The lowest ²D level of Cr²¹⁺, by a homotopy in the repulsion

Cr²¹⁺ has three electrons around a clamped point nucleus of charge Z = 24. In the continuum, H = Σᵢ(pᵢ²/2 − 24/rᵢ) + Σᵢ<ⱼ 1/rᵢⱼ hartree. The sector ²D has spin 1/2, L = 2 and even parity, with multiplets at E₁ ≤ E₂ ≤ …. Enclose E₁, starting from the fact that E₃ and the levels below it are at least what they would be without repulsion.

Bounds on energies are rounded outwards (lower ones down, upper ones up), with the limit on Z rounded down. Gaps and distances come from the printed numbers.

In lengths 1/Z, H/Z² = H₀ + λV, where H₀ is hydrogenic, V is the repulsion and λ = 1/Z. As V ≥ 0, each level eₖ(λ) rises with λ, so a lower bound proved at one λ holds at all larger ones. Near λ = 0:
k | configuration | eₖ(0) | slope
1 | 1s²3d | −19/18 ≥ −1.05556 | 0.8468
2 | 1s²4d | −33/32 ≥ −1.03125 | 0.7498
3 | 1s²5d | −51/50 ≥ −1.02000 | 0.7049

Temple's inequality needs a lower bound on e₂ above the trial energy. To first order, e₁ passes e₂(0) at Z = 0.8468/0.02431 = 34.8. So we start higher, from ρ = e₃(0), and raise λ, if there's room, until the level beneath has nearly reached ρ. The Lehmann–Goerisch method, in ball arithmetic, then bounds all levels under ρ from below, and the best bound so far on the top one is the next ρ. The trial functions are sums of Gaussians exp(−Σ aᵢⱼ rᵢ·rⱼ) times (uₓ + iu_y)(vₓ + iv_y), with u and v linear in the rᵢ, projected on ²D.

1. λ = 0.0145, with ρ = −1.02000 ≤ e₃. First order would put e₂ at −1.0204. With 280 Gaussians (53 s) the Ritz values are −1.04335 and −1.02043, and the lower bounds −1.04337 and −1.02079. The top Ritz value is 0.00043 below ρ, and the new bound on e₂ is 0.00036 below that.

So E₂ ≥ −1.02079Z² for every Z ≤ 68.9. The chain has kept 93% of the distance from e₂(0) to e₃(0). With this ρ, one vector of 240 Gaussians, reoptimized for each Z, gives the following, where gaps are relative to the upper bound's rise above e₁(0).
Z | e₁ ≤ | distance below ρ | e₁ ≥ | gap
24 (Cr²¹⁺) | −1.020928 | 0.000138 | −1.021503 | 1.7%
25 (Mn²²⁺) | −1.022287 | 0.001497 | −1.022341 | 0.16%
26 (Fe²³⁺) | −1.023545 | 0.002755 | −1.023574 | 0.091%
28 (Ni²⁵⁺) | −1.025794 | 0.005004 | −1.025810 | 0.054%

For Z = 24, multiplying by 576 gives −588.386 ≤ E₁ ≤ −588.054 and E₂ − E₁ ≥ 0.079. The bare e₂(0) would have been 0.010 too low. No such chain can start above H₀'s continuum, which is no higher than −1 in this sector. To first order e₁ gets there at Z = 15.